15 free fermions in a floor plan of nine rectangles

· A B · ·
· C D E F
G H I · ·

The lettered columns are 1, 2, 1, 2 and 1 wide, and the rows, from the top, 1, 1 and 3 high. Spinless fermions fill the lowest 15 levels λₙ of the continuum −∇² in their union, which has hard walls. Bound each level and the total energy. How sharp is Yang's inequality?

Bounds are rounded outwards (lower ones down, upper ones up). Gaps and percentages come from the printed bounds.

With area 21, the Li–Yau bound on the sum is 2π×15²/21 ≥ 67.31. Cutting the region into rectangles, and freeing each side that isn't entirely wall, lowers every level. A rectangle's levels are π² times the sum of (half-waves/length)² along x and y:

piece | size | hard on | levels/π²
ABCD | 3×2 | left, top | (1/6)² + (1/4)² = 13/144; (1/2)² + (1/4)² = 5/16; (1/6)² + (3/4)² = 85/144; (5/6)² + (1/4)² = 109/144; (1/2)² + (3/4)² = 13/16; too high: (5/6)² + (3/4)² = 181/144
EF | 3×1 | right, bottom, top | (1/6)² + 1 = 37/36; too high: (1/2)² + 1 = 5/4
GHI | 4×3 | left, right, bottom | (1/4)² + (1/6)² = 13/144; (1/2)² + (1/6)² = 5/18; (1/4)² + (1/2)² = 5/16; (1/2)² + (1/2)² = 1/2; (3/4)² + (1/6)² = 85/144; (1/4)² + (5/6)² = 109/144; (3/4)² + (1/2)² = 13/16; (1/2)² + (5/6)² = 17/18; 1 + (1/6)² = 37/36; too high: 1 + (1/2)² = 5/4

Hard partitions raise every level:

piece | size | levels/π²
ABCD | 3×2 | (1/3)² + (1/2)² = 13/36; (2/3)² + (1/2)² = 25/36; (1/3)² + 1 = 10/9; 1 + (1/2)² = 5/4; (2/3)² + 1 = 13/9; too high: 1 + 1 = 2
EF | 3×1 | (1/3)² + 1 = 10/9; (2/3)² + 1 = 13/9; too high: 1 + 1 = 2
GHI | 4×3 | (1/4)² + (1/3)² = 25/144; (1/2)² + (1/3)² = 13/36; (1/4)² + (2/3)² = 73/144; (3/4)² + (1/3)² = 97/144; (1/2)² + (2/3)² = 25/36; (3/4)² + (2/3)² = 145/144; (1/4)² + 1 = 17/16; 1 + (1/3)² = 10/9; (1/2)² + 1 = 5/4; 1 + (2/3)² = 13/9; too high: (3/4)² + 1 = 25/16

Crouzeix–Raviart levels μₙ on triangles of diameter at most h give 1/λₙ ≤ 1/μₙ + (0.1893h)² (Liu). This proves λ₁₈ ≥ 14.6, which lets the Lehmann–Goerisch method turn 17 piecewise polynomial Ritz functions into lower bounds. Level by level, there are four lower bounds and two upper ones:

n | ≥ cut | ≥ enclosing 7×5 box | ≥ Liu | ≥ Lehmann | ≤ Ritz | ≤ partitioned
1 | 0.89 | 0.59 | 1.20 | 1.21007 | 1.21008 | 1.72
2 | 0.89 | 1.20 | 2.32 | 2.33730 | 2.33731 | 3.57
3 | 2.74 | 1.78 | 3.38 | 3.40456 | 3.40458 | 3.57
4 | 3.08 | 2.20 | 4.28 | 4.30972 | 4.30974 | 5.01
5 | 3.08 | 2.38 | 4.93 | 4.97467 | 4.97469 | 6.65
6 | 4.93 | 3.39 | 6.35 | 6.40206 | 6.40208 | 6.86
7 | 5.82 | 3.61 | 6.57 | 6.62449 | 6.62451 | 6.86
8 | 5.82 | 3.75 | 7.28 | 7.34592 | 7.34594 | 9.94
9 | 7.47 | 4.35 | 8.75 | 8.84931 | 8.84936 | 10.49
10 | 7.47 | 4.80 | 9.35 | 9.49881 | 9.49892 | 10.97
11 | 8.01 | 5.36 | 10.05 | 10.18009 | 10.18017 | 10.97
12 | 8.01 | 5.43 | 10.68 | 10.80725 | 10.80730 | 10.97
13 | 9.32 | 6.51 | 10.80 | 10.92003 | 10.92008 | 12.34
14 | 10.14 | 6.61 | 11.01 | 11.13797 | 11.13808 | 12.34
15 | 10.14 | 6.77 | 12.43 | 12.58952 | 12.58986 | 14.26

Below, bracketing sums the cut and partitioned columns, and the finer Liu row and the last row sum theirs. The other rows are separate runs. Rows with a polynomial degree use Lehmann–Goerisch and Ritz, on meshes that are plain or graded towards the re-entrant corners. Liu's totals are compared with the last upper bound.

method | size | total ≥ | total ≤ | gap/upper | time
bracketing | 3 and 3 pieces | 87 | 127 | 31% | –
Liu, h = 0.56 | 514 edges | 95.92 | – | 13% | 40 ms
Liu, h = 0.14 | 8536 edges | 109.3 | – | 1.2% | 0.9 s
degree 2 | 155 functions | no bound, as Ritz value 17 is 14.86 | 114.3 | – | 9 ms
degree 3 | 367 functions | 109.3 | 111.0 | 1.5% | 30 ms
degree 3, graded | 709 functions | 110.06 | 110.76 | 0.63% | 40 ms
degree 5, graded | 3001 functions | 110.59177 | 110.59270 | 0.00084% | 0.1 s

In the plane, Yang's second inequality limits each level to three times the mean of those before it. For n = 2 to 15, the Ritz values make that at most 3.64, 5.33, 6.96, 8.45, 9.75, 11.4, 12.6, 13.8, 15.2, 16.5, 17.8, 19.0, 20.1, 21.1. It comes closest at n = 6, where Lehmann's bound is 66% of the limit.